A quadrilateral in the magnetic field B = 2.5

The vertices are (0, 0), (4, 0), (5, 2) and (0, 2). Bound the lowest eigenvalue λ₁ of the continuum (−i∇ − A)², with curl A = B and hard walls.

Bounds, including that on |A|, are rounded outwards (lower ones down, upper ones up). Percentages come from the printed bounds.

The flux is 2.5×9/2π = 3.58 quanta. Take A = B(−0.8y + 0.8, 0.2x − 0.5).

corner | A/B | squared
(0, 0) | (0.8, −0.5) | 0.89
(4, 0) | (0.8, 0.3) | 0.73
(5, 2) | (−0.8, 0.5) | 0.89
(0, 2) | (−0.8, −0.5) | 0.89

So |A| ≤ 0.944B, and by the triangle inequality no √λₙ moves faster than 0.944 per unit of B. If the bound so carried for level n exceeds Ritz value n − 1, Lehmann–Goerisch restores tight lower bounds below n. Each step thus spends at least one level. At B = 0, where Lehmann–Goerisch starts the chain from Liu's bound on a higher level, 2.9731 ≤ λ₁ ≤ 2.9733. Each row carries one bound to the next field, checks it against the Ritz value below it, and encloses λ₁ there.

at the old B | new B | carried bound | Ritz | λ₁
λ₂₀ ≥ 36.37 | 0.1 | (√36.37 − 0.0944)² ≥ 35.24 | λ₁₉ ≤ 34.40 | 2.974 to 2.975
λ₁₉ ≥ 34.12 | 0.28 | (√34.12 − 0.16992)² ≥ 32.16 | λ₁₈ ≤ 31.68 | 2.981 to 2.982
λ₁₈ ≥ 31.44 | 0.32 | (√31.44 − 0.03776)² ≥ 31.01 | λ₁₇ ≤ 30.67 | 2.984 to 2.985
λ₁₇ ≥ 30.36 | 0.46 | (√30.36 − 0.13216)² ≥ 28.92 | λ₁₆ ≤ 28.56 | 2.995 to 2.996
λ₁₆ ≥ 28.33 | 0.58 | (√28.33 − 0.11328)² ≥ 27.13 | λ₁₅ ≤ 26.88 | 3.008 to 3.009
λ₁₅ ≥ 26.65 | 0.72 | (√26.65 − 0.13216)² ≥ 25.30 | λ₁₄ ≤ 25.16 | 3.028 to 3.029
λ₁₃ ≥ 24.49 | 0.86 | (√24.49 − 0.13216)² ≥ 23.19 | λ₁₂ ≤ 23.03 | 3.051 to 3.052
λ₁₁ ≥ 22.42 | 1.18 | (√22.42 − 0.30208)² ≥ 19.65 | λ₁₀ ≤ 19.55 | 3.120 to 3.121
λ₁₀ ≥ 19.43 | 1.38 | (√19.43 − 0.1888)² ≥ 17.80 | λ₉ ≤ 17.71 | 3.174 to 3.175
λ₉ ≥ 17.62 | 1.64 | (√17.62 − 0.24544)² ≥ 15.61 | λ₈ ≤ 15.42 | 3.255 to 3.256
λ₈ ≥ 15.38 | 1.88 | (√15.38 − 0.22656)² ≥ 13.65 | λ₇ ≤ 13.60 | 3.342 to 3.343
λ₇ ≥ 13.56 | 2.04 | (√13.56 − 0.15104)² ≥ 12.47 | λ₆ ≤ 12.35 | 3.406 to 3.407
λ₆ ≥ 12.32 | 2.12 | (√12.32 − 0.07552)² ≥ 11.79 | λ₅ ≤ 11.67 | 3.440 to 3.441
λ₅ ≥ 11.66 | 2.5 | (√11.66 − 0.35872)² ≥ 9.338 | λ₄ ≤ 9.030 | 3.61672 to 3.61674

After 14 steps with 606 quintic functions (3.2 s), 3.61672 ≤ λ₁ ≤ 3.61674, a width of 0.0031% of the magnetic shift, which is about 3.61674 − 2.9731 = 0.64364. Also 4.734 ≤ λ₂ ≤ 4.735 and 6.562 ≤ λ₃ ≤ 6.563. The Landau bound λ₁ ≥ B reaches 69% of λ₁, and the diamagnetic bound, which is the field-free 2.9731, reaches 82%. Uncertified, the field-free state has the position covariance C ≈ [0.642, 0.006; 0.006, 0.131], so its shift B² det C/tr C ≈ 0.680 in the best linear gauge is 1.06 times the true one.